Quantum bond vibrations in a C₂₂H₁₆²⁻ skeleton with two six-membered rings and two eight-membered rings

In a Su–Schrieffer–Heeger model without Coulomb terms, 24 π electrons in all, each of spin ½, move on 22 carbon atoms, bonded along 1–2–3–4–5–6–7–8–1, 5–14–13–12–11–10–9–6, 9–22–21–20–19–10, 11–18–17–16–15–12. The one-electron matrix h has −t on each of the 25 bonds, and each t is the coordinate of its own untruncated oscillator, with the potential (t − 1)²/κ and the quantum ω. In units of an unstrained bond's hopping, κ = 0.6 and ω = 0.1. Enclose the ground energy E, counted from the free oscillators' zero-point energy.

Bounds are rounded outwards (lower ones down, upper ones up), and both terms of a bond's energy are rounded so as to lower it. The tables' gaps come from the printed numbers.

At t = 1, det(x + h) = (x − 1)(x + 1)(x²⁰ − 24x¹⁸ + 242x¹⁶ − 1340x¹⁴ + 4465x¹² − 9210x¹⁰ + 11616x⁸ − 8468x⁶ + 3135x⁴ − 431x² + 1). The occupied Hückel levels are −2.463, −2.131, −1.978, −1.663, −1.493, −1.337, −1.302, −1.000, −0.836, −0.549, −0.049, 0.049, which before rounding give −29.503. A Lewis structure that doubles 1–8, 2–3, 4–5, 6–7, 9–22, 10–19, 11–18, 12–15, 13–14, 16–17, at t = 1.6, gives E ≤ −10·2.6 = −26.

At any geometry the electrons' energy is at least −tr|X| + 2μ, with X = h − μ, and tr|X| ≤ tr(A + XA⁻¹X)/2 for every matrix A > 0. That is quadratic in the t's, so H lies above a set of softened harmonic oscillators. For μ = 0 and a diagonal A, each atom adds −A/2. A bond gains −ct², with c the mean of 1/A on its two atoms, and its ground energy is −c/(1 − κc) + (ω/2)(√(1 − κc) − 1).
A = 2.1, as in McClelland's bound, gives E ≥ −22·1.05 − 25(0.6667 + 0.0078) = −39.9625. Better, take A = 2 on the 16 atoms with two bonds and 2.4 on the six atoms with three bonds:
twelve bonds of type 2–2: c = 1/2, 1 − κc = 7/10, energy −0.7143 − 0.0082
eight bonds of type 2–3: c = 11/24, 1 − κc = 29/40, energy −0.6322 − 0.0075
five bonds of type 3–3: c = 5/12, 1 − κc = 3/4, energy −0.5556 − 0.0067
So E ≥ −(16·2 + 6·2.4)/2 − 12·0.7225 − 8·0.6397 − 5·0.5623 = −39.7991.

From above, relaxing the bonds to t = 1 + κp, with p the bond order, moves the levels to −3.27, −2.87, −2.71, −2.27, −2.04, −1.81, −1.77, −1.37, −1.19, −0.81, −0.02, 0.02, at an elastic cost of 5.356. From the unrounded levels, that determinant gives E ≤ −34.845, and mixing in states with one phonon and one electron–hole pair gives E ≤ −34.923 (30 ms). The unrounded levels' HOMO–LUMO gap goes from 0.500 to 0.781. The tables give upper minus lower bound relative to the upper bound's gain over Hückel, here 5.420. The choice A = |X|, with μ at the Fermi level, makes the inequality exact at one geometry. At the relaxed one its diagonal is 1.76, 1.75, 1.78, 1.72, 2.03, 1.99, 1.74, 1.76, 2.09, 2.07, 2.07, 2.11, 1.73, 1.78, 1.80, 1.85, 1.84, 1.82, 1.82, 1.84, 1.85, 1.81. The first two rows are worked above, and each later bound is a separate certificate with a full matrix A.
A | E ≥ | gap
a number | −39.9625 | 93%
by number of bonds | −39.7991 | 90%
|X| with every t ≈ 1.35 | −35.379 | 8.4%
|X| at the relaxed geometry | −35.217 | 5.4%
optimized (30 ms) | −35.200 | 5.1%

At the relaxed geometry the comparison potential touches the true one and is convex, so for classical nuclei that geometry is the global minimum (to 10⁻⁶ in energy). The optimized A leaves frequencies of 0.51 to 0.86 times ω. Against the determinant it loses 0.355, 3.5% of that in the potential's minimum and 96.5% in zero-point energy, while the phonon admixture gains 0.078. Uncertified:
bonds | Hückel p | relaxed t | mean t in the lower bound
1–2 | 0.66 | 1.40 | 1.39
1–8 | 0.58 | 1.34 | 1.34
2–3 | 0.57 | 1.33 | 1.34
3–4 | 0.67 | 1.41 | 1.40
4–5 | 0.52 | 1.32 | 1.31
5–6 | 0.47 | 1.28 | 1.27
5–14 | 0.53 | 1.30 | 1.30
6–7 | 0.57 | 1.34 | 1.34
6–9 | 0.44 | 1.25 | 1.26
7–8 | 0.65 | 1.39 | 1.39
9–10 | 0.54 | 1.33 | 1.32
9–22, 12–15 | 0.60 | 1.36 | 1.36
10–11 | 0.39 | 1.21 | 1.22
10–19, 11–18 | 0.63 | 1.38 | 1.37
11–12 | 0.53 | 1.33 | 1.32
12–13 | 0.47 | 1.26 | 1.27
13–14 | 0.73 | 1.46 | 1.45
15–16, 21–22 | 0.68 | 1.41 | 1.41
16–17 | 0.64 | 1.39 | 1.38
17–18, 19–20 | 0.66 | 1.40 | 1.40
20–21 | 0.64 | 1.38 | 1.38

one change | range of relaxed t | E ≥, relaxed A | E ≥, optimized A | E ≤ | gap
ω = 0.03 | as above | −34.957 | −34.955 | −34.870 | 1.6%
ω = 0.3 | as above | −35.959 | −35.848 | −35.053 | 14%
ω = 0.5 | as above | −36.701 | −36.448 | −35.160 | 23%
ω = 1 | as above | −38.556 | −37.819 | −35.367 | 42%
κ = 0.1 | 1.04 to 1.07 | −30.462 | −30.461 | −30.408 | 5.9%
κ = 0.2 | 1.08 to 1.15 | −31.417 | −31.414 | −31.313 | 5.6%
κ = 0.3 | 1.11 to 1.22 | −32.369 | −32.364 | −32.216 | 5.5%
κ = 1.2 | 1.38 to 1.97 | unstable | −40.859 | −40.336 | 4.8%
κ = 1.5 | 1.45 to 2.24 | unstable | −43.717 | −43.046 | 5.0%